Critical couplings of the well e^(−r) − e^(−6r)/2, from Birman–Schwinger traces

In the continuum in three dimensions, H = −∇² − g v(r) (ħ = 1, mass ½), with v(r) = e^(−r) − e^(−6r)/2. Bound states with ℓ = 0 appear at couplings g₁ < g₂ < …. Bound the first two from the sums Tₙ = Σⱼ gⱼ⁻ⁿ, then repeat for v multiplied by e^(−r) and for v multiplied by r.

Bounds are rounded outwards (lower ones down, upper ones up). Percentages come from the printed numbers.

At zero energy the reduced radial function obeys f″ = −g v f. Starting from f(∞) = 1, it is regular when the Jost function D(g) = f(0) vanishes. In f = Σ(−g)ⁿfₙ, with f₀ = 1, each fₙ₊₁ is v fₙ integrated twice from infinity. With D = Σ(−g)ⁿdₙ:

v f₀ = e^(−r) − e^(−6r)/2
f₁ = e^(−r) − e^(−6r)/72
d₁ = 1 − 1/72 = 71/72 ≈ 0.9861111
v f₁ = e^(−2r) − 37e^(−7r)/72 + e^(−12r)/144
f₂ = e^(−2r)/4 − 37e^(−7r)/3528 + e^(−12r)/20736
d₂ = 1/4 − 37/3528 + 1/20736 = 243409/1016064 ≈ 0.2395607
d₃ ≈ 0.02569202, d₄ ≈ 0.001544024, d₅ ≈ 0.00005924466

Decimals are shown rounded, and later steps use unrounded values. D is the determinant Π(1 − g/gⱼ) of a positive kernel, so T₁ = d₁, T₂ = d₁T₁ − 2d₂, and so on by Newton's identities:

T₂ = 5041/5184 − 243409/508032 = 250609/508032 ≈ 0.49329373
T₃ = 17793239/36578304 − 17282039/73156608 + 2858782391/37090400256 ≈ 0.32728504
T₄ ≈ 0.32273941 − 0.11817379 + 0.025335191 − 0.0061760975 ≈ 0.22372471
T₅ ≈ 0.15366015

Positivity means Tₙ^(−1/n) < g₁ < Tₙ₋₁/Tₙ. By Bonferroni's inequalities, the first zero of D cut off at order n is a lower bound for odd n and an upper one for even n. A validated node count gives 1.4544801 < g₁ < 1.4544802, and brackets give each printed bound's relative error, from the middle of that interval.

n | Tₙ^(−1/n) | Tₙ₋₁/Tₙ | zero at order n
1 | 1.01 (31%) | none | 1.01 (31%)
2 | 1.423 (2.2%) | 2.00 (38%) | 1.81 (24%)
3 | 1.4510 (0.24%) | 1.508 (3.7%) | 1.440 (1.0%)
4 | 1.45402 (0.032%) | 1.4629 (0.58%) | 1.45534 (0.059%)
5 | 1.454413 (0.0046%) | 1.4560 (0.10%) | 1.454446 (0.0023%)

Four traces also define a 2×2 Ritz problem, (T₁ − gT₂)(T₃ − gT₄) = (T₂ − gT₃)², or g² − 18.22569g + 24.45730 = 0. Its roots G₁ ≈ 1.45865 and G₂ ≈ 16.767 give g₁ ≤ 1.4587, 2.0 times closer than T₃/T₄, and g₂ ≤ 16.77. Taking G₂⁻⁴ ≈ 0.0000127 out of T₄ raises that trace's bound from 1.454023 to g₁ ≥ 1.454044, which removes 4.6% of its error. Taking G₁⁻² ≈ 0.47000 out of T₂ gives g₂ ≥ 6.55, which is 16% below the node count's g₂ ≈ 7.7813.

For v multiplied by e^(−r):
v f₀ = e^(−2r) − e^(−7r)/2
f₁ = e^(−2r)/4 − e^(−7r)/98
d₁ = 1/4 − 1/98 = 47/196 ≈ 0.2397959
v f₁ = e^(−4r)/4 − 53e^(−9r)/392 + e^(−14r)/196
f₂ = e^(−4r)/64 − 53e^(−9r)/31752 + e^(−14r)/38416
d₂ = 1/64 − 53/31752 + 1/38416 = 174029/12446784 ≈ 0.01398184
d₃ ≈ 0.0003589990, d₄ ≈ 5.161992×10⁻⁶
T₂ = 2209/38416 − 174029/6223392 = 183829/6223392 ≈ 0.02953839
T₃ = 8639963/1219784832 − 8179363/2439569664 + 847777451/787167811584 ≈ 0.004807394
T₄ ≈ 0.00115279345 − 0.00041300122 + 0.00008608650 − 0.00002064797 ≈ 0.0008052308
Then g² − 75.77782g + 415.7261 = 0, so 5.9364 ≤ g₁ ≤ 5.954 and, from T₂, 27.4 ≤ g₂ ≤ 69.9.

For v multiplied by r:
v f₀ = r e^(−r) − r e^(−6r)/2
f₁ = (2 + r)e^(−r) − (1/216 + r/72)e^(−6r)
d₁ = 2 − 1/216 = 431/216 ≈ 1.995370
v f₁ = (2r + r²)e^(−2r) − (217r/216 + 37r²/72)e^(−7r) + (r/432 + r²/144)e^(−12r)
f₂ = (7/8 + r + r²/4)e^(−2r) − (463/64827 + 1963r/74088 + 37r²/3528)e^(−7r) + (7/1492992 + r/31104 + r²/20736)e^(−12r)
d₂ = 7/8 − 463/64827 + 7/1492992 ≈ 0.8678626
d₃ ≈ 0.1609793, d₄ ≈ 0.01646572
T₂ = 185761/46656 − 3111004327/1792336896 ≈ 2.245778
T₃ ≈ 4.481158 − 1.731707 + 0.4829378 ≈ 3.232389
T₄ ≈ 6.449813 − 1.949026 + 0.3212133 − 0.06586289 ≈ 4.756137
Then g² − 9.579811g + 6.038492 = 0, so 0.677158 ≤ g₁ ≤ 0.6784 and, from T₂, 3.70 ≤ g₂ ≤ 8.91.

In these two cases node counts give g₁ ≈ 5.9381 and 0.677257, and g₂ ≈ 32.522 and 4.3219, so g₂/g₁ goes from 5.35 to 5.48 and 6.38. Bargmann's 1/T₁ now falls short of g₁ by 30% and 26%, and T₂^(−1/2) by 2.0% and 1.5%.